Certified correlations of the spin-(1, ½, ½) Heisenberg diamond chain

Each cell n ∈ ℤ has spins aₙ, bₙ and cₙ of lengths 1, ½ and ½ (ħ = 1), and

H = Σₙ [aₙ·bₙ + aₙ·cₙ + bₙ·aₙ₊₁ + cₙ·aₙ₊₁ − 0.5 bₙ·cₙ].

Bound the mean of O = aₙ·aₙ₊₁, averaged over n, in every ground state, and then other correlations.

Bounds are rounded outwards (lower ones down, upper ones up). Widths come from the printed bounds.

The spectrum of O runs from −2 to 1. A matrix-product state of bond dimension χ = 48 has energy at most U = −2.9279 per cell. A ground state of H is a trial state for H + tΣₙO, so if that operator's energy is at least L(t), then t⟨O⟩ ≥ L(t) − U.

For t = 0.5, that operator is the sum of the translates of

K = a₁·b₁ + a₁·c₁ + b₁·a₂ + c₁·a₂ − 0.5 b₁·c₁ + 0.5 a₁·a₂.

For total spin 0, with a₁ + b₁ of length ½ or 3/2, the matrix is [[−47/24, −2√2/3], [−2√2/3, −31/24]]. The sectors of K begin at −2.625 for total spin 0, −2.625 for 1, −0.625 for 2 and 2.375 for 3. So ⟨O⟩ ≥ (−2.625 + 2.9279)/0.5 ≥ 0.605.

Averaged over translations, any state's density matrix on the consecutive sites a₁, b₁, c₁, a₂, b₂, c₂, a₃, b₃, c₃ (written a₁…c₃) has equal marginals on its first and last six spins. Minimizing the energy over all such matrices, at round values of t picked with hindsight from the optimization below, gives:

t | L(t) | ⟨O⟩
−5 | −7.840 | ≤ 0.983
−2 | −4.881 | ≤ 0.977
−1 | −3.916 | ≤ 0.989
0.2 | −2.8285 | ≥ 0.497
0.5 | −2.599 | ≥ 0.657
1 | −2.489 | ≥ 0.438

With t optimized for each side, and shown rounded, the interval closes as follows. Each row rests on separate certificates, which are not printed. At infinite t, H drops out, which leaves a bound on O alone, such as an end of its spectrum. Widths are fractions of the operator's spectral range.

best cluster tried of each length, by L(0) | L(0) | best t (lower, upper) | ⟨O⟩ | width | time
a₁…a₂ | −3.12501 | 0.50, −∞ | 0.605 to 1 | 13% | 0.04 s
a₁…c₂ | −3.12501 | 0.5097, −∞ | 0.613 to 1 | 13% | 0.09 s
a₁…a₃ | −2.998 | 0.495, −2.1 | 0.653 to 0.977 | 11% | 0.2 s
a₁…b₃ | −2.998 | 0.506, −2.1 | 0.658 to 0.977 | 11% | 0.3 s
a₁…c₃ | −2.998 | 0.518, −2.1 | 0.658 to 0.977 | 11% | 1 s

Without any U, a₁…c₃ allows −1.501 to 1; with U = −2.12499 (χ = 1), −0.361 to 1; with U = −2.604 (χ = 2), 0.150 to 1; with U = −2.871 (χ = 4), 0.549 to 0.994.

The same method bounds other means. The last two columns, from the density matrix that gives L(0) and from the trial state, are uncertified.

operator | spectral range | proved on a₁…c₃ | width | at L(0) | trial state
aₙ·bₙ | 1.5 | −0.874 to −0.516 | 24% | −0.718 | −0.701
bₙ·cₙ | 1 | 0.228 to 0.25 | 2.2% | 0.250 | 0.250
cₙ·bₙ₊₁ | 1 | 0.142 to 0.247 | 11% | 0.216 | 0.188
aₙ·aₙ₊₁ | 3 | 0.658 to 0.977 | 11% | 0.865 | 0.751
aₙ·bₙ₊₁ | 1.5 | −0.614 to −0.199 | 28% | −0.429 | −0.288
cₙ·bₙ₊₂ | 1 | 0.056 to 0.247 | 19% | 0.216 | 0.104
aₙ·aₙ₊₂ | 3 | 0.307 to 0.977 | 22% | 0.865 | 0.416
aₙ·bₙ₊₂ | 1.5 | −0.874 to −0.059 | 54% | −0.718 | −0.164

These averages over n have consequences. The spins aₙ and bₙ are entangled for at least some n, as −0.516 < −0.5, the limit for separable states.